Certifying the spin gap of a C₁₀H₁₀ non-Kekulé diradical with one square in the Hubbard model

The molecule is C₁₀H₁₀, with the SMILES [CH2]C(=C)C=C1C(=C)C=C1[CH2]. Its 10 carbons, numbered in that order, have one π orbital each, and the 10 bonds are 1–2–3, 4–5–6–7, 8–9–10, 2–4, 5–9 and 6–8. The Hamiltonian is H = −t Σ hᵢⱼ + U Σ nᵢ↑nᵢ↓, where hᵢⱼ = Σσ (c†ᵢσ cⱼσ + h.c.) hops along a bond. Here t = 1 and U = 1.5, so energies are in units of t.

For 10 π electrons in this finite lattice model, E(S) is the lowest energy with total spin S. Which spin lies lowest, and by how much?

Bounds are rounded outwards (lower ones down, upper ones up). Gaps and ratios come from the rounded numbers.

The Hückel levels are ±2.376, ±1.732, ±1, ±0.595 and 0 (twice), so 10 free electrons leave an open shell, with two in the two orbitals at 0. That level is spanned by |1⟩ − |3⟩ and |7⟩ − |8⟩ + |10⟩, which share no atom. Atoms 1, 3, 4, 6 and 9 form one sublattice, against five in the other, so Lieb's theorem gives S = 0, but not the size of the gap. The table has the first four of the six possible spins.

S | multiplets | free electrons | E(S) ≤ (Lanczos vector)
0 | 19,404 | −11.41 | −8.4413
1 | 29,700 | −11.41 | −8.4249
2 | 12,375 | −10.22 | −7.6465
3 | 1,925 | −8.22 | −6.2069

The trial states suggest Δ = E(1) − E(0) ≈ 0.0164, but a positive lower bound on Δ needs a lower bound on E(1) above −8.4413. We minimize ⟨H⟩ over moments for which ⟨A†B⟩ is a positive semidefinite matrix, and verify the dual solution in interval arithmetic. The sector enters as ⟨A†Z⟩ = 0 for Z = Σnᵢ − 10 and the total Sᶻ − S and S⁺, which annihilate a multiplet's top state. Moments are averaged over particle–hole conjugation and the four permutations of the atoms that preserve H. Rung 0 draws A and B from 1, cᵢσ, nᵢ, nᵢ↑nᵢ↓, cᵢ↑cᵢ↓ and the spins Sᵢ, and each later rung adds a family, all together with adjoints, spin-rotated images and i ↔ j.

rung | added | moments | seconds | E(0) ≥ | E(1) ≥ | Δ ≥ | Δ ≤
0 | – | 120 and 211 | 0.2 | −11.4067 | −11.4067 | −2.9654 | 2.9818
1 | nᵢ↓cᵢ↑ on the 10 atoms | 154 and 283 | 0.3 | −8.8983 | −8.6954 | −0.2541 | 0.4734
2 | Sᶻᵢcⱼ↑ + S⁻ᵢcⱼ↓ on the 10 bonds | 262 and 524 | 0.7 | −8.6338 | −8.5414 | −0.1001 | 0.2089
3 | Sᶻᵢcₖ↑ + S⁻ᵢcₖ↓ on the 12 pairs i, k two bonds apart | 479 and 989 | 2.3 | −8.5230 | −8.4862 | −0.0449 | 0.0981
4 | c†ⱼ↓cᵢ↑cᵢ↓ on the 10 bonds | 702 and 1464 | 4.8 | −8.5182 | −8.4807 | −0.0394 | 0.0933
5 | c†ᵢσ cⱼσ′ and cᵢσ cⱼσ′ on the 10 bonds | 799 and 1688 | 7.5 | −8.5120 | −8.4734 | −0.0321 | 0.0871
6 | nᵢcⱼ↑ on the 10 bonds | 1054 and 2227 | 15 | −8.4982 | −8.4598 | −0.0185 | 0.0733

No rung proves Δ > 0: the last leaves 0.0349 between the bounds on E(1), which is 2.1 times the expected gap. The differences of each rung's two lower bounds, 0.2029, 0.0924, 0.0368, 0.0375, 0.0386 and 0.0384 from rung 1 on, are only estimates. At rung 5, a rotation-invariant mixture with only ⟨S²⟩ ≥ 2 has 799 moments and gives E(1) ≥ −8.5135, a loss of 0.0401. Keeping Sᶻ = 1 but dropping the condition on S⁺ gives −8.4736, a loss of 0.0002.

Some uncertified moments at rung 6, beside the symmetry-averaged trial states', are:

moment | S = 0, optimum | S = 0, trial | S = 1, optimum | S = 1, trial
⟨Sᶻ₁⟩ | 0.000 | 0.000 | 0.277 | 0.276
⟨Sᶻ₂⟩ | 0.000 | 0.000 | −0.044 | −0.046
⟨Sᶻ₄⟩ | 0.000 | 0.000 | 0.001 | −0.007
⟨Sᶻ₅⟩ | 0.000 | 0.000 | 0.0002 | −0.004
⟨Sᶻ₆⟩ | 0.000 | 0.000 | −0.037 | −0.043
⟨Sᶻ₇⟩ | 0.000 | 0.000 | 0.188 | 0.199
⟨Sᶻ₈⟩ | 0.000 | 0.000 | 0.187 | 0.192
⟨h₁₂⟩ | 1.218 | 1.224 | 1.222 | 1.232
⟨h₂₄⟩ | 0.832 | 0.820 | 0.818 | 0.795
⟨h₄₅⟩ | 1.509 | 1.527 | 1.514 | 1.545
⟨h₅₆⟩ | 0.691 | 0.673 | 0.681 | 0.661
⟨h₆₇⟩ | 1.416 | 1.437 | 1.426 | 1.436
⟨h₆₈⟩ | 0.978 | 0.968 | 0.971 | 0.978
electrons per orbital at −1.000 | 1.943 | 1.940 | 1.939 | 1.939
electrons per orbital at −0.595 | 1.890 | 1.898 | 1.888 | 1.913
electrons per orbital at 0.000 | 1.000 | 1.000 | 1.000 | 1.000
electrons per orbital at 0.595 | 0.110 | 0.102 | 0.112 | 0.087

For other values of U the first rungs give these lower bounds on Δ.

U | E(0) ≤ | E(1) ≤ | difference | rung 1 | rung 2 | rung 3 | rung 4 | rung 5 | rung 6
1 | −9.327 | −9.317 | 0.010 | −0.128 | −0.056 | −0.024 | −0.020 | −0.016 | −0.008
2 | −7.651 | −7.629 | 0.022 | −0.387 | −0.145 | −0.069 | −0.062 | −0.052 | −0.034
4 | −5.322 | −5.289 | 0.033 | −0.754 | −0.270 | −0.128 | −0.121 | −0.108 | −0.088
8 | −3.090 | −3.065 | 0.025 | −0.825 | −0.287 | −0.111 | −0.106 | −0.099 | −0.082
16 | −1.623 | −1.608 | 0.015 | −0.567 | −0.183 | −0.049 | −0.047 | −0.043 | −0.036